Ground-state bootstrap of a soft mode with three components

On the whole of ℝ³, with ħ = 1, H = ½(p_x² + p_y² + p_z²) + V and
  V = (x² + y² + z²) + (x² + y² + z²)² + (x²y² + x²z² + y²z²) − x.
Bound the ground energy E₀ on both sides.

Bounds, including derived ones, are rounded outwards (lower ones down, upper ones up). Widths and growth factors come from the printed numbers, and keep two significant digits.

Expanded, V = x⁴ + 3x²y² + 3x²z² + y⁴ + 3y²z² + z⁴ + x² + y² + z² − x. The ground state is invariant under z → −z, y → −y and (y, z) → (z, y). The partial derivatives of V are
  V_x = 4x³ + 6xy² + 6xz² + 2x − 1
  V_y = 6x²y + 4y³ + 6yz² + 2y
  V_z = 6x²z + 6y²z + 4z³ + 2z
Stationarity, ⟨[H, O]⟩ = 0, gives
  O = xp_x: ⟨p_x²⟩ = 4⟨x⁴⟩ + 6⟨x²y²⟩ + 6⟨x²z²⟩ + 2⟨x²⟩ − ⟨x⟩
  O = yp_y: ⟨p_y²⟩ = 6⟨x²y²⟩ + 4⟨y⁴⟩ + 6⟨y²z²⟩ + 2⟨y²⟩
  O = p_x: 4⟨x³⟩ + 6⟨xy²⟩ + 6⟨xz²⟩ + 2⟨x⟩ − 1 = 0
So E₀ = ⟨ε⟩, with ε = 3x⁴ + 9x²y² + 9x²z² + 3y⁴ + 9y²z² + 3z⁴ + 2x² + 2y² + 2z² − 1.5x.

Every state has ⟨O†O⟩ ≥ 0, and the ground state also has ⟨O†[H, O]⟩ ≥ 0, as O cannot lower its energy. For O = ∂_x + W, with a polynomial W, these are ⟨P⟩ ≥ 0 and ⟨N⟩ ≥ 0, where
  P = xV_x + W² − W_x, N = ½V_xx − 2WV_x + 0.5|∇W|², and likewise in the other variables.

From below:
  O = ∂_x − 0.5 + 2.2x + 0.2x² + 0.2y² + 0.2z²: P₁ = 4.04x⁴ + 6.08x²y² + 6.08x²z² + 0.04y⁴ + 0.08y²z² + 0.04z⁴ + 0.88x³ + 0.88xy² + 0.88xz² + 6.64x² − 0.2y² − 0.2z² − 3.6x − 1.95
  O = ∂_y + 2.2y + 0.1xy: P₂ = 6.01x²y² + 4y⁴ + 6y²z² + 0.44xy² + 6.84y² − 0.1x − 2.2
  O = ∂_z + 2.2z + 0.1xz: P₃ = 6.01x²z² + 6y²z² + 4z⁴ + 0.44xz² + 6.84z² − 0.1x − 2.2
  ε − 0.5P₁ − 0.5P₂ − 0.5P₃ = 0.98x⁴ + 2.955x²y² + 2.955x²z² + 0.98y⁴ + 2.96y²z² + 0.98z⁴ − 0.44x³ − 0.66xy² − 0.66xz² − 1.32x² − 1.32y² − 1.32z² + 0.4x + 3.175
This equals 2.61 + 1.39x²y² + 1.39x²z² + 1.04y²z² + vᵀGv, where the positive pivots of G's Gaussian elimination show that it is a sum of squares:
  v = (z², y², x², x, 1), G = [0.98, 0.96, 0.7825, −0.33, −0.66; 0.96, 0.98, 0.7825, −0.33, −0.66; 0.7825, 0.7825, 0.98, −0.22, −0.72; −0.33, −0.33, −0.22, 0.12, 0.2; −0.66, −0.66, −0.72, 0.2, 0.565], pivots ≈ 0.98, 0.040, 0.35, 0.0016, 0.015
Hence E₀ ≥ 2.61.

From above:
  O = ∂_x + 3x: N₄ = −24x⁴ − 36x²y² − 36x²z² − 6x² + 3y² + 3z² + 6x + 5.5
  O = ∂_y + 3y: N₅ = −36x²y² − 24y⁴ − 36y²z² + 3x² − 6y² + 3z² + 5.5
  O = ∂_z + 3z: N₆ = −36x²z² − 36y²z² − 24z⁴ + 3x² + 3y² − 6z² + 5.5
  −ε − 0.18N₄ − 0.18N₅ − 0.18N₆ − 0.08V_x = 1.32x⁴ + 3.96x²y² + 3.96x²z² + 1.32y⁴ + 3.96y²z² + 1.32z⁴ − 0.32x³ − 0.48xy² − 0.48xz² − 2x² − 2y² − 2z² + 0.26x − 2.89
This equals −3.7 + 1.366y²z² + Σ vᵀGv:
  v = (z², y², x², x, 1), G = [1.32, 1.297, 1.302, −0.16741, −1.010445; 1.297, 1.32, 1.302, −0.16741, −1.010445; 1.302, 1.302, 1.32, −0.16, −1.015; −0.16741, −0.16741, −0.16, 0.03, 0.13; −1.010445, −1.010445, −1.015, 0.13, 0.81], pivots ≈ 1.3, 0.046, 0.024, 0.0068, 0.024
  v = (xy, y), G = [1.356, −0.07259; −0.07259, 0.02089], pivots ≈ 1.4, 0.017
  v = (xz, z), G = [1.356, −0.07259; −0.07259, 0.02089], pivots ≈ 1.4, 0.017
Hence E₀ ≤ 3.7.

Give weight 1 to x, y and z and weight 2 to each momentum. Both conditions, for all O up to a total weight, and stationarity, for products of two such O, form a semidefinite program in the moments. Its least and greatest ⟨H⟩ bound E₀, and its duals are checked exactly. The width between the bounds is relative to the zero-point energy, E₀ − min V ≈ 3.31.

constraints | free moments | lower | upper | width | seconds
⟨V⟩ with position moments only | 9 | −0.2149 | none | — | 0.02
weight 2, without ⟨O†[H, O]⟩ ≥ 0 | 8 | 2.72 | none | — | 0.02
weight 2 (13 operators) | 11 | 2.72 | 3.65 | 0.28 | 0.04
weight 3 (32 operators) | 28 | 3.0934 | 3.125 | 0.0095 | 0.1
weight 4 (71 operators) | 52 | 3.0954648 | 3.09573 | 8.0×10⁻⁵ | 0.4
weight 5 (140 operators) | 97 | 3.09547210 | 3.09547223 | 3.9×10⁻⁸ | 2

Trial states give E₀ ≤ 3.109 (Hartree product) and E₀ ≤ 3.09547212 (24 oscillator states a variable). The bootstrap's upper bound passes the first at weight 4.

With constraints left out at weight 4, each bound's distance from the opposite end of the best interval, [3.09547210, 3.09547212], grows by the factor in brackets:

restriction | lower | upper
no product of two momenta | 3.095415 (×7.8) | 3.09581 (×1.3)
no O above weight 2 mixes three variables | 3.0954633 (×1.2) | 3.09589 (×1.6)
⟨O†[H, O]⟩ ≥ 0 only to weight 3, stationarity kept | 3.0936 (×260) | 3.124 (×110)
no O of weight 4 acts on x | 3.09480 (×92) | 3.112 (×64)
no O of weight 4 acts on y or z | 3.0939 (×210) | 3.121 (×99)

The same constraints bound other means. The further columns are uncertified.

mean of | certified at weight 4 | a loose optimum at weight 2, without ⟨O†[H, O]⟩ ≥ 0 | Hartree product state
x | [0.15440, 0.15452] | 0.13 | 0.15
x² | [0.21821, 0.21834] | 0.24 | 0.22
y² | [0.19569, 0.19580] | 0.23 | 0.19
x²y² | [0.03977, 0.03986] | 0.0040 | 0.042
y²z² | [0.03597, 0.03608] | 0 within 10⁻⁴ | 0.038
x⁴ | [0.13470, 0.13488] | 0.18 | 0.13
p_x² | [1.29878, 1.29913] | 1.11 | 1.30

O = y − 0.03xy − 0.07x²y − 0.05y³ − 0.07yz² has zero mean, ⟨O[H, O]⟩ ≤ 0.4413 and ⟨O²⟩ ≥ 0.1733, so E₁ − E₀ ≤ 2.547 (diagonalization gives 2.544). The variance of x is at least 0.194, so the dipole sum rule makes its polarizability at least 4 × 0.194² ≥ 0.150. The harmonic approximation min V + ½Σω, with min V ≈ −0.215 and ω ≈ 1.70, 1.70, 1.94, gives 2.455, which is provably too low.